Concavity in a coupling for hard-core bosons on a graph of six sites and eleven bonds

The bonds ⟨ij⟩ are 1–2, 1–3, 2–4, 2–5, 2–6, 3–4, 3–5, 3–6, 4–5, 4–6, 5–6. N bosons, at most one to a site, have H = Σ [V nᵢnⱼ − t(bᵢ†bⱼ + bⱼ†bᵢ)]. Bound the lowest eigenvalue E(V) over the whole range given, and at its midpoint the ground-state mean O of dH/dV, which is Σ nᵢnⱼ.
  (a) N = 4; t = 1; 1 ≤ V ≤ 7
  (b) N = 4; t = 1; 1 ≤ V ≤ 5
  (c) N = 4; t = 2 on 1–2, 1–3, 1 on 4–5, 4–6, 5–6 and 3 elsewhere; −1 ≤ V ≤ 5
  (d) N = 4; t = 1; 0 ≤ V ≤ 2

Bounds are rounded outwards (lower ones down, upper ones up). Percentages come from the rounded numbers as printed.

(a) No off-diagonal element is positive, so by Perron–Frobenius some ground state is nonnegative and has every symmetry. Up to the site permutations (4 5 6), (2 3) and (4 5), the amplitudes (with their weights) are ψ₁ on 111100 (3), ψ₂ on 110110 (6), ψ₃ on 100111 (1), ψ₄ on 011110 (3), ψ₅ on 010111 (2). The weight w counts the configurations that share an amplitude. H is symmetric for the squared norm Σ wψ², and ⟨H⟩ = Σ wψ(Hψ)/Σ wψ². On the amplitudes, H acts as
  (Hψ)₁ = (−2 + 4V)ψ₁ − 4ψ₂
  (Hψ)₂ = −2ψ₁ + (−2 + 4V)ψ₂ − ψ₃ − ψ₄
  (Hψ)₃ = −6ψ₂ + 3Vψ₃ − 2ψ₅
  (Hψ)₄ = −2ψ₂ + (−2 + 5V)ψ₄ − 2ψ₅
  (Hψ)₅ = −ψ₃ − 3ψ₄ + 6Vψ₅

For any positive ψ, the lowest level is a weighted average of the entry-by-entry ratios Hψ/ψ, as the overlap of ψ with that nonnegative ground state shows. So the least ratio is a lower bound (Barta). Barta's bound at the two ends:
  at V = 1, ψ = (42, 41, 56, 23, 16) gives Hψ = (−80, −81, −110, −45, −29) and E ≥ −81/41 ≥ −1.98
  at V = 7, ψ = (7, 11, 53, 3, 3) gives Hψ = (138, 216, 1041, 71, 64) and E ≥ 216/11 ≥ 19.63
A minimum of linear functions is concave, so in between E lies above the chord through these bounds: E ≥ −5.581 + 3.601V, with its left end kept and its slope rounded down.

The trial state (5, 6, 15, 2, 1) gives
  E ≤ [−510 − 1404 − 570 − 108 − 42 + (300 + 864 + 675 + 60 + 12)V]/(75 + 216 + 225 + 12 + 2) = (−2634 + 1911V)/530,
so 8.823 ≤ E(4) ≤ 9.46. The midpoint's ground state is a trial state at both ends, so E(midpoint ± s) ≤ E(midpoint) ± sO. Thus (19.63 − 9.46)/3 ≤ O ≤ (9.46 + 1.98)/3, or 3.390 ≤ O ≤ 3.814. Numerically (uncertified) E(4) ≈ 9.437 and O ≈ 3.607, so the range is 12% of |O|.

(b) Now
  (Hψ)₁ = (−2 + 4V)ψ₁ − 4ψ₂
  (Hψ)₂ = −2ψ₁ + (−2 + 4V)ψ₂ − ψ₃ − ψ₄
  (Hψ)₃ = −6ψ₂ + 3Vψ₃ − 2ψ₅
  (Hψ)₄ = −2ψ₂ + (−2 + 5V)ψ₄ − 2ψ₅
  (Hψ)₅ = −ψ₃ − 3ψ₄ + 6Vψ₅

Barta's bound at the two ends:
  at V = 1, ψ = (42, 41, 56, 23, 16) gives Hψ = (−80, −81, −110, −45, −29) and E ≥ −81/41 ≥ −1.98
  at V = 5, ψ = (13, 16, 51, 4, 4) gives Hψ = (170, 207, 661, 52, 57) and E ≥ 207/16 ≥ 12.93
The chord gives E ≥ −5.7075 + 3.7275V.

The trial state (7, 7, 14, 2, 2) gives
  E ≤ [−882 − 1848 − 644 − 132 − 80 + (588 + 1176 + 588 + 60 + 48)V]/(147 + 294 + 196 + 12 + 8) = (−3586 + 2460V)/657,
so 5.475 ≤ E(3) ≤ 5.78. The ends then give (12.93 − 5.78)/2 ≤ O ≤ (5.78 + 1.98)/2, or 3.575 ≤ O ≤ 3.880. Numerically E(3) ≈ 5.761 and O ≈ 3.740, so the range is 8.2% of |O|.

(c) Now
  (Hψ)₁ = (−2 + 4V)ψ₁ − 12ψ₂
  (Hψ)₂ = −6ψ₁ + (−2 + 4V)ψ₂ − 3ψ₃ − 2ψ₄
  (Hψ)₃ = −18ψ₂ + 3Vψ₃ − 4ψ₅
  (Hψ)₄ = −4ψ₂ + (−2 + 5V)ψ₄ − 6ψ₅
  (Hψ)₅ = −2ψ₃ − 9ψ₄ + 6Vψ₅

Barta's bound at the two ends:
  at V = −1, ψ = (32, 32, 46, 27, 28) gives Hψ = (−576, −576, −826, −485, −503) and E ≥ −18
  at V = 5, ψ = (23, 24, 49, 8, 7) gives Hψ = (126, 131, 275, 46, 40) and E ≥ 131/24 ≥ 5.45
The chord gives E ≥ −14.092 + 3.908V, with its left end kept and its slope rounded down.

The trial state (9, 9, 15, 4, 4) gives
  E ≤ [−3402 − 6750 − 2670 − 816 − 528 + (972 + 1944 + 675 + 240 + 192)V]/(243 + 486 + 225 + 48 + 32) = (−14166 + 4023V)/1034,
so −6.276 ≤ E(2) ≤ −5.91. The ends then give (5.45 + 5.91)/3 ≤ O ≤ (−5.91 + 18)/3, or 3.786 ≤ O ≤ 4.030. Numerically E(2) ≈ −5.924 and O ≈ 3.893, so the range is 6.3% of |O|.

(d) Now
  (Hψ)₁ = (−2 + 4V)ψ₁ − 4ψ₂
  (Hψ)₂ = −2ψ₁ + (−2 + 4V)ψ₂ − ψ₃ − ψ₄
  (Hψ)₃ = −6ψ₂ + 3Vψ₃ − 2ψ₅
  (Hψ)₄ = −2ψ₂ + (−2 + 5V)ψ₄ − 2ψ₅
  (Hψ)₅ = −ψ₃ − 3ψ₄ + 6Vψ₅

Barta's bound at the two ends:
  at V = 0, ψ = (5, 5, 6, 4, 3) gives Hψ = (−30, −30, −36, −24, −18) and E ≥ −6
  at V = 2, ψ = (30, 30, 49, 13, 9) gives Hψ = (60, 58, 96, 26, 20) and E ≥ 29/15 ≥ 1.93
The chord gives E ≥ −6 + 3.965V.

The trial state (11, 11, 15, 6, 4) gives
  E ≤ [−2178 − 4290 − 1110 − 756 − 264 + (1452 + 2904 + 675 + 540 + 192)V]/(363 + 726 + 225 + 108 + 32) = (−8598 + 5763V)/1454,
so −2.035 ≤ E(1) ≤ −1.94. The ends then give (1.93 + 1.94) ≤ O ≤ (−1.94 + 6), or 3.870 ≤ O ≤ 4.060. Numerically E(1) ≈ −1.950 and O ≈ 3.972, so the range is 4.8% of |O|.